Adsorbed layer on the centred square lattice, with V₁, V₂, V₃, ε_A and ε_B

The infinite centred square lattice consists of the integer points (x, y), of type A where x + y is even and B where it is odd, with metric R² = x² + y². Each site has an occupation n = 0 or 1, and H = Σ V nᵢnⱼ, counting each pair once, with couplings labelled by symmetry class. A particle also costs ε_A on type A and ε_B on type B. The particles model adatoms on the top (A) and hollow (B) sites of an fcc(100) face, ignoring any lower symmetry of the substrate.

class | R² | example | pairs per site
1 | 1 | (0,0) to (1,0), A–B | 2
2 | 2 | (0,0) to (1,1), A–A | 1
3 | 4 | (0,0) to (2,0), A–A | 1

Bound the least energy per site E₀ at each coverage θ from 0 to 1, for (V₁, V₂, V₃, ε_A, ε_B) = (10, 11, −7, 9, 0), (4, 1, 1, 2, 0), (8, 3, 2, 0, 7), (12, 7, 1, 7, 0), (6, 3, 1, 0, 6) and (8, 8, 8, 0, 3).

With spatial averages θ = ⟨n⟩ and P = ⟨nᵢnⱼ⟩, the energy per site is E = 2V₁P₁ + V₂P₂ + V₃P₃ + (1/2)ε_A θ_A + (1/2)ε_B θ_B. An inequality that holds in every state of a small cluster can be averaged over all the cluster's symmetry images. That makes it a linear constraint on these moments in any configuration, periodic or not. Below, a, b, c, … are the values on a cluster's sites, in order, and brackets give the classes of their pairs. Coexisting domains of two structures attain the chord between their points (θ, E). Kanamori's method proves a chord to be E₀ by writing E minus the chord as a sum of nonnegative terms. Overall θ = (θ_A + θ_B)/2.

For (10, 11, −7, 9, 0), E = (9/2)θ_A + 20P₁ + 11P₂ − 7P₃. A search of periodic cells suggests these structures, with moments (θ_A, θ_B, P₁, P₂, P₃):
I: the empty lattice; (0, 0, 0, 0, 0); θ = 0, E = 0
II: particles only at (0,0), with periods (2,0), (0,2) (4-site √2×√2 cell); (1/2, 0, 0, 0, 1/2); θ = 1/4, E = −5/4
III: vacancies on type A and particles on type B; (0, 1, 0, 0, 0); θ = 1/2, E = 0
IV: vacancies only at (0,0), with periods (2,0), (0,2) (4-site √2×√2 cell); (1/2, 1, 1/2, 0, 1/2); θ = 3/4, E = 35/4
V: the full lattice; (1, 1, 1, 1, 1); θ = 1, E = 57/2

On the pair a (0,0), b (2,0) [types AA; in class 3], L₁ = ⟨b(1−a)⟩ = θ_A − P₃ ≥ 0.
Chord I–II is exact, as E + 5θ = 7L₁ + (5/2)θ_B + 20P₁ + 11P₂ ≥ 0.
On the right triangle a (0,0), b (1,0), c (1,1) [types ABA; ab, bc in class 1; ac in 2], the integer N = a+b+c has ⟨N⟩ = 2θ_A + θ_B and ⟨N²⟩ = 2θ_A + θ_B + 4P₁ + 2P₂, so (N−1)(N−2) ≥ 0 gives L₂ = 1 − 2θ_A − θ_B + 2P₁ + P₂ ≥ 0.
Chord II–III is exact, as E − (5θ − 5/2) = 7L₁ + (5/2)L₂ + 15P₁ + (17/2)P₂ ≥ 0.
Chord III–IV is exact, as E − (35θ − 35/2) = 7L₁ + 10L₂ + (15/2)(1 − θ_B) + P₂ ≥ 0.
On (0,0), (1,1) [types AA; in class 2], L₃ = ⟨(1−a)(1−b)⟩ = 1 − 2θ_A + P₂ ≥ 0.
On (0,0), (1,0) [types AB; in class 1], L₄ = ⟨(1−a)(1−b)⟩ = 1 − θ_A − θ_B + P₁ ≥ 0.
Chord IV–V is exact, as E − (79θ − 101/2) = 7L₁ + 11L₃ + 20L₄ + (39/2)(1 − θ_B) ≥ 0.

So at chemical potential μ the ground state has θ = 1/4 for −5 < μ < 5, θ = 1/2 for 5 < μ < 35 and θ = 3/4 for 35 < μ < 79. A linear program at fixed θ also bounds E₀, starting from the range that the one-site moments leave each term alone (Fréchet's inequalities). The table gives its bound at the θ of II, III and IV as larger clusters are admitted, and the worst gap there, relative to the 33/4 by which III beats a random arrangement with the same θ, which has E = 33/4.

θ | 1/4 | 1/2 | 3/4 | gap
each term alone (Fréchet) | −5/4 | −5/4 | 35/4 | 15%
plus L on ≤ 3 sites | −5/4 | 0 | 35/4 | 0

For (4, 1, 1, 2, 0), E = θ_A + 8P₁ + P₂ + P₃. The candidates are:
I: θ = 0, E = 0
III: θ = 1/2, E = 0
VI: vacancies only at (0,0), (1,1), (1,3), with periods (2,2), (2,−2) (8-site 2×2 cell); (1/4, 1, 1/4, 0, 0); θ = 5/8, E = 9/4
VII: vacancies only where x − y ≡ 0 mod 4 (4-site cell); (1/2, 1, 1/2, 1/4, 0); θ = 3/4, E = 19/4
VIII: vacancies only at (0,0), with periods (2,2), (2,−2) (8-site 2×2 cell); (3/4, 1, 3/4, 1/2, 1/2); θ = 7/8, E = 31/4
V: θ = 1, E = 11

Chord I–III is exact, as E = θ_A + 8P₁ + P₂ + P₃ ≥ 0.
Chord III–VI is exact, as E − (18θ − 9) = L₂ + 6L₄ + 2(1 − θ_B) + P₃ ≥ 0.
On the square a (1,−1), b (0,0), c (2,0), d (1,1) [types AAAA; ab, ac, bd, cd in 2; ad, bc in 3], N = a+b+c+d has ⟨N⟩ = 4θ_A and ⟨N²⟩ = 4θ_A + 8P₂ + 4P₃, so (N−1)(N−2) ≥ 0 gives L₅ = 1 − 4θ_A + 4P₂ + 2P₃ ≥ 0.
Chord VI–VII is exact, as E − (20θ − 41/4) = 8L₄ + (1/4)L₅ + 2(1 − θ_B) + (1/2)P₃ ≥ 0.
On the sites of L₁, L₆ = ⟨(1−a)(1−b)⟩ = 1 − 2θ_A + P₃ ≥ 0.
On the sites of L₅, N = a+b+c+d has ⟨N⟩ = 4θ_A and ⟨N²⟩ = 4θ_A + 8P₂ + 4P₃, so (N−2)(N−3) ≥ 0 gives L₇ = 3 − 8θ_A + 4P₂ + 2P₃ ≥ 0.
Chord VII–VIII is exact, as E − (24θ − 53/4) = 8L₄ + (1/2)L₆ + (1/4)L₇ + 4(1 − θ_B) ≥ 0.
Chord VIII–V is exact, as E − (26θ − 15) = L₃ + 8L₄ + L₆ + 5(1 − θ_B) ≥ 0.
So θ = 1/2 for 0 < μ < 18, θ = 5/8 for 18 < μ < 20, θ = 3/4 for 20 < μ < 24 and θ = 7/8 for 24 < μ < 26.

For (8, 3, 2, 0, 7), E = (7/2)θ_B + 16P₁ + 3P₂ + 2P₃. The candidates are:
I: θ = 0, E = 0
IX: particles only at (0,0), with periods (2,2), (2,−2) (8-site 2×2 cell); (1/4, 0, 0, 0, 0); θ = 1/8, E = 0
X: particles only where x − y ≡ 0 mod 4 (4-site cell); (1/2, 0, 0, 1/4, 0); θ = 1/4, E = 3/4
III: θ = 1/2, E = 7/2
VI: θ = 5/8, E = 15/2
VII: θ = 3/4, E = 49/4
VIII: θ = 7/8, E = 18
V: θ = 1, E = 49/2

Chord I–IX is exact, as E = (7/2)θ_B + 16P₁ + 3P₂ + 2P₃ ≥ 0.
Chord IX–X is exact, as E − (6θ − 3/4) = (3/4)L₅ + (1/2)θ_B + 16P₁ + (1/2)P₃ ≥ 0.
On (0,0), (1,0), (2,0) [types ABA; ab, bc in 1; ac in 3], (a+b+c−1)(a+b+c−2) ≥ 0 gives L₈ = 1 − 2θ_A − θ_B + 2P₁ + P₃ ≥ 0.
On a (0,0), b (1,0), c (2,0), d (1,1) [types ABAA; ab, bc, bd in 1; ad, cd in 2; ac in 3], N = a+b+c+d has ⟨N⟩ = 3θ_A + θ_B and ⟨N²⟩ = 3θ_A + θ_B + 6P₁ + 4P₂ + 2P₃, so (N−1)(N−2) ≥ 0 gives L₉ = 1 − 3θ_A − θ_B + 3P₁ + 2P₂ + P₃ ≥ 0.
Chord X–III is exact, as E − (11θ − 2) = (1/2)L₈ + (3/2)L₉ + (21/2)P₁ ≥ 0.
Chord III–VI is exact, as E − (32θ − 25/2) = (21/2)L₄ + (1/2)L₈ + (3/2)L₉ ≥ 0.
Chord VI–VII is exact, as E − (38θ − 65/4) = 15L₄ + (3/4)L₅ + (1/2)L₈ ≥ 0.
Chord VII–VIII is exact, as E − (46θ − 89/4) = 16L₄ + (1/2)L₆ + (3/4)L₇ + (7/2)(1 − θ_B) ≥ 0.
Chord VIII–V is exact, as E − (52θ − 55/2) = 3L₃ + 16L₄ + 2L₆ + (13/2)(1 − θ_B) ≥ 0.
So θ = 1/8 for 0 < μ < 6, θ = 1/4 for 6 < μ < 11, θ = 1/2 for 11 < μ < 32, θ = 5/8 for 32 < μ < 38, θ = 3/4 for 38 < μ < 46 and θ = 7/8 for 46 < μ < 52. At θ = 1/2 the linear program's bound, with Fréchet's inequalities always kept, drops from 7/2 to 13/4 without L₈. No other single L matters there.

For (12, 7, 1, 7, 0), E = (7/2)θ_A + 24P₁ + 7P₂ + P₃. The candidates are:
I: θ = 0, E = 0
III: θ = 1/2, E = 0
VI: θ = 5/8, E = 55/8
IV: θ = 3/4, E = 57/4
VIII: θ = 7/8, E = 197/8
V: θ = 1, E = 71/2

Chord I–III is exact, as E = (7/2)θ_A + 24P₁ + 7P₂ + P₃ ≥ 0.
Chord III–VI is exact, as E − (55θ − 55/2) = 24L₄ + (7/2)(1 − θ_B) + 7P₂ + P₃ ≥ 0.
Chord VI–IV is exact, as E − (59θ − 30) = 24L₄ + (1/2)L₅ + (11/2)(1 − θ_B) + 5P₂ ≥ 0.
Chord IV–VIII is exact, as E − (83θ − 48) = 5L₃ + 24L₄ + (1/2)L₇ + (35/2)(1 − θ_B) ≥ 0.
Chord VIII–V is exact, as E − (87θ − 103/2) = 7L₃ + 24L₄ + L₆ + (39/2)(1 − θ_B) ≥ 0.
So θ = 1/2 for 0 < μ < 55, θ = 5/8 for 55 < μ < 59, θ = 3/4 for 59 < μ < 83 and θ = 7/8 for 83 < μ < 87.

For (6, 3, 1, 0, 6), E = 3θ_B + 12P₁ + 3P₂ + P₃. The candidates are:
I: θ = 0, E = 0
IX: θ = 1/8, E = 0
II: θ = 1/4, E = 1/2
III: θ = 1/2, E = 3
VI: θ = 5/8, E = 6
IV: θ = 3/4, E = 19/2
VIII: θ = 7/8, E = 14
V: θ = 1, E = 19

Chord I–IX is exact, as E = 3θ_B + 12P₁ + 3P₂ + P₃ ≥ 0.
Chord IX–II is exact, as E − (4θ − 1/2) = (1/2)L₅ + θ_B + 12P₁ + P₂ ≥ 0.
Chord II–III is exact, as E − (10θ − 2) = L₂ + L₉ + 7P₁ ≥ 0.
Chord III–VI is exact, as E − (24θ − 9) = L₂ + 7L₄ + L₉ ≥ 0.
Chord VI–IV is exact, as E − (28θ − 23/2) = L₂ + 10L₄ + (1/2)L₅ ≥ 0.
Chord IV–VIII is exact, as E − (36θ − 35/2) = L₃ + 12L₄ + (1/2)L₇ + 3(1 − θ_B) ≥ 0.
Chord VIII–V is exact, as E − (40θ − 21) = 3L₃ + 12L₄ + L₆ + 5(1 − θ_B) ≥ 0.
So θ = 1/8 for 0 < μ < 4, θ = 1/4 for 4 < μ < 10, θ = 1/2 for 10 < μ < 24, θ = 5/8 for 24 < μ < 28, θ = 3/4 for 28 < μ < 36 and θ = 7/8 for 36 < μ < 40. At θ = 1/2 the linear program's bound drops from 3 to 8/3 without L₂. No other single L matters there.

For (8, 8, 8, 0, 3), E = (3/2)θ_B + 16P₁ + 8P₂ + 8P₃. The candidates are:
I: θ = 0, E = 0
IX: θ = 1/8, E = 0
III: θ = 1/2, E = 3/2
VI: θ = 5/8, E = 11/2
VII: θ = 3/4, E = 23/2
VIII: θ = 7/8, E = 43/2
V: θ = 1, E = 67/2

Chord I–IX is exact, as E = (3/2)θ_B + 16P₁ + 8P₂ + 8P₃ ≥ 0.
On the centred square a (1,−1), b (0,0), c (1,0), d (2,0), e (1,1) [types AABAA; ac, bc, cd, ce in 1; ab, ad, be, de in 2; ae, bd in 3], N = a+b+c+d+e has ⟨N⟩ = 4θ_A + θ_B and ⟨N²⟩ = 4θ_A + θ_B + 8P₁ + 8P₂ + 4P₃, so (N−1)(N−2) ≥ 0 gives L₁₀ = 1 − 4θ_A − θ_B + 4P₁ + 4P₂ + 2P₃ ≥ 0.
Chord IX–III is exact, as E − (4θ − 1/2) = (1/2)L₁₀ + 14P₁ + 6P₂ + 7P₃ ≥ 0.
Chord III–VI is exact, as E − (32θ − 29/2) = (55/4)L₄ + (3/4)L₉ + (13/2)P₂ + (29/4)P₃ ≥ 0.
Chord VI–VII is exact, as E − (48θ − 49/2) = 16L₄ + 2L₅ + (13/2)(1 − θ_B) + 4P₃ ≥ 0.
Chord VII–VIII is exact, as E − (80θ − 97/2) = 16L₄ + 4L₆ + 2L₇ + (45/2)(1 − θ_B) ≥ 0.
Chord VIII–V is exact, as E − (96θ − 125/2) = 8L₃ + 16L₄ + 8L₆ + (61/2)(1 − θ_B) ≥ 0.
So θ = 1/8 for 0 < μ < 4, θ = 1/2 for 4 < μ < 32, θ = 5/8 for 32 < μ < 48, θ = 3/4 for 48 < μ < 80 and θ = 7/8 for 80 < μ < 96.

The searches whose results were kept took 0.5 s.